Band minimum with Rashba spin–orbit coupling, in a hexagonal lattice with plane group p6

A spin-½ particle in the infinite plane has H = p² + 1.5 p₁σy − 1.5 p₂σx + V, where p₁ and p₂ are the components of −i∇ along ∇x and across it (on the side of ∇y), and

V = −0.8 C₁ − 0.5 C₂
C₁ = cos(3x − 2y) + cos(2x + y) + cos(x − 3y)
C₂ = cos 3x + cos 3y + cos(3x − 3y)

The coordinates are the phases bᵢ·r of the cell's reciprocal basis, so ∇² = ∂x² + ∂x∂y + ∂y², with energies in units of ħ²b₁²/2m. Reciprocal vectors G = (h, j) have integer entries, and |G|² = h² + hj + j². Bound its least energy E₁ over all Bloch vectors.

Bounds are rounded outwards (lower ones down, upper ones up), and squared distances are rounded up. Percentages come from the printed numbers.

Term by term, V ≥ v = −(0.8×3 + 0.5×3) = −3.9. First bound E₀, the least energy of p² + V, whose eigenfunction is positive and so fully symmetric.

function | t = p² | mean square
f₁ = 1 | 0 | 1
f₂ = cos x + cos y + cos(x − y) | 1 | 3/2
f₃ = cos 2x + cos 2y + cos(2x − 2y) | 4 | 3/2
f₄ = cos(3x − 2y) + cos(2x + y) + cos(x − 3y) | 7 | 3/2
f₅ = cos 3x + cos 3y + cos(3x − 3y) | 9 | 3/2
f₆ = cos(4x − 3y) + cos(3x + y) + cos(x − 4y) | 13 | 3/2
f₇ = cos(5x − 2y) + cos(3x − 5y) + cos(2x + 3y) | 19 | 3/2
f₈ = cos(5x − y) + cos(4x − 5y) + cos(x + 4y) | 21 | 3/2
f₉ = cos(6x − 2y) + cos(4x − 6y) + cos(2x + 4y) | 28 | 3/2
f₁₀ = cos(6x − 4y) + cos(4x + 2y) + cos(2x − 6y) | 28 | 3/2
f₁₁ = cos(6x − 5y) + cos(5x + y) + cos(x − 6y) | 31 | 3/2

C₁f₁ = f₄
C₂f₁ = f₅
Vf₁ = −0.8 f₄ − 0.5 f₅
C₁f₄ = (3/2) f₁ + f₄ + f₈ + (1/2) f₁₀
C₂f₄ = (1/2) f₂ + (1/2) f₃ + (1/2) f₆ + (1/2) f₇ + (1/2) f₉ + (1/2) f₁₁
Vf₄ = −1.2 f₁ − 0.25 f₂ − 0.25 f₃ − 0.8 f₄ − 0.25 f₆ − 0.25 f₇ − 0.8 f₈ − 0.25 f₉ − 0.4 f₁₀ − 0.25 f₁₁

Orthogonal to f₁ and f₄, p² + V ≥ t + v ≥ 1 − 3.9 = −2.9. So E = −2.908 is a lower bound if the Schur complement of p² + V − E on f₁ and f₄ is nonnegative. Each other function lowers that by at most the product of its couplings over t + v − E, which leaves [[a, b], [b, c]], with
a = 2.908 − 0.375/8.008 ≥ 2.8611
c = 13.662 − 0.09375/0.008 − 0.09375/3.008 − 0.09375/12.008 − 0.09375/18.008 − 0.96/20.008 − 0.33375/27.008 − 0.09375/30.008 ≥ 1.8356
b = −1.2
As a > 0 and ac ≥ b², E₀ ≥ −2.908. From above, f₁ + u f₄ has energy (−2.4 u + 9.3 u²)/(1 + 1.5 u²), and u = 0.13 gives E₀ ≤ −0.151. More functions give −0.2049 ≤ E₀ ≤ −0.2048.

Without V the least energy is min [p² − 1.5 |p|] = −0.5625, so E₁ ≥ −4.463. Multiplying the minimizing spinor plane wave by that eigenfunction gives E₁ ≤ E₀ − 0.5625 ≤ −0.767. Completing squares, H = (p₁ + 0.75σy)² + (p₂ − 0.75σx)² − 1.125 + V. A gauge field, even a matrix one, can't bring the kinetic energy below that of the spinor's modulus, so this diamagnetic inequality gives E₁ ≥ E₀ − 1.125 ≥ −1.330. Or give a share s of p² to the spin terms and the rest to V, and add the two parts' least energies. These rows include the best of s = 0.1, 0.2, …, 0.9:

s | spin part ≥ | lattice part ≥ | E₁ ≥
0.3 | −1.875 | −0.334 | −2.209
0.5 | −1.125 | −0.620 | −1.745
0.7 | −0.804 | −1.220 | −2.024

V's symmetries, with the spin turned to match, and time reversal leave 1/6 of the zone, a triangle with corners Γ = (0, 0), K′ = (2/3, −1/3) and K = (1/3, 1/3). Keep 374 spinor waves, and use H ≥ p² − 1.5 |p| − 3.9 on the rest, with |p| ≥ |G| − max |k|, in a Schur complement at energy 0.4, to get a lower matrix. Cut the domain into cells, and let μ be the lower matrix's least eigenvalue at k, which is at most the lowest band there. For any point c, μ − |k − c|² is concave in k, so its least value at the corners bounds the whole cell. With rounded entries, eight triangles give E₁ ≥ −0.888:

corners | μ there | c | squared distance to c | least difference
Γ, (1/6, −1/12), (1/6, 1/6) | −0.847, −0.864, −0.867 | (0.15, 0.06) | 0.036, 0.019, 0.014 | −0.883
(1/6, −1/12), (1/3, −1/6), (1/6, 1/6) | −0.864, −0.867, −0.867 | (0.25, 0) | 0.021, 0.021, 0.021 | −0.888
(1/6, 1/6), (1/4, 0), (1/3, 1/12) | −0.867, −0.867, −0.860 | (0.22, 0.08) | 0.006, 0.005, 0.014 | −0.874
(1/6, 1/6), (1/3, 1/12), K | −0.867, −0.860, −0.840 | (0.22, 0.22) | 0.009, 0.017, 0.039 | −0.879
(1/4, 0), (1/3, −1/6), (1/3, 1/12) | −0.867, −0.867, −0.860 | (0.33, −0.06) | 0.006, 0.012, 0.022 | −0.882
(1/3, −1/6), (1/2, 0), (1/3, 1/12) | −0.867, −0.846, −0.860 | (0.36, −0.07) | 0.013, 0.035, 0.021 | −0.881
(1/3, −1/6), K′, (1/2, 0) | −0.867, −0.840, −0.846 | (0.45, −0.15) | 0.016, 0.041, 0.033 | −0.883
(1/3, 1/12), (1/2, 0), K | −0.860, −0.846, −0.840 | (0.36, 0.15) | 0.007, 0.022, 0.030 | −0.870

Ritz's value at (7/48, 7/48), found by the bisection below, gives E₁ ≤ −0.867440. The slack is the distance to the best upper bound, as a share of E₀ − E₁ ≈ 0.663. Now bisect the worst cell repeatedly, each half keeping its parent's bound if that is better. Here the corner values and distances aren't rounded.

method | E₁ ≥ | slack | time
diamagnetic | −1.330 | 70% | –
sharing, s = 0.5 | −1.745 | 132% | –
one triangle | −0.953 | 13% | 0.3 s
eight triangles | −0.888 | 3.1% | 3.0 s
30 triangles | −0.8698 | 0.36% | 11 s
120 triangles | −0.867510 | 0.011% | 44 s

So −0.867510 ≤ E₁ ≤ −0.867440. At Γ the band is at least −0.847, so the minimum isn't there. The spin terms gain between 1.17 and 1.18 times what they do without V. At other couplings:

spin–orbit terms times | E₀ − E₁ | without V | a near-best k
0.5 | [0.155, 0.156] | 0.141 | (0.45, −0.22)
1 | [0.662, 0.663] | 0.563 | (0.15, 0.15)
1.5 | [1.538, 1.539] | 1.266 | (0.21, 0.08)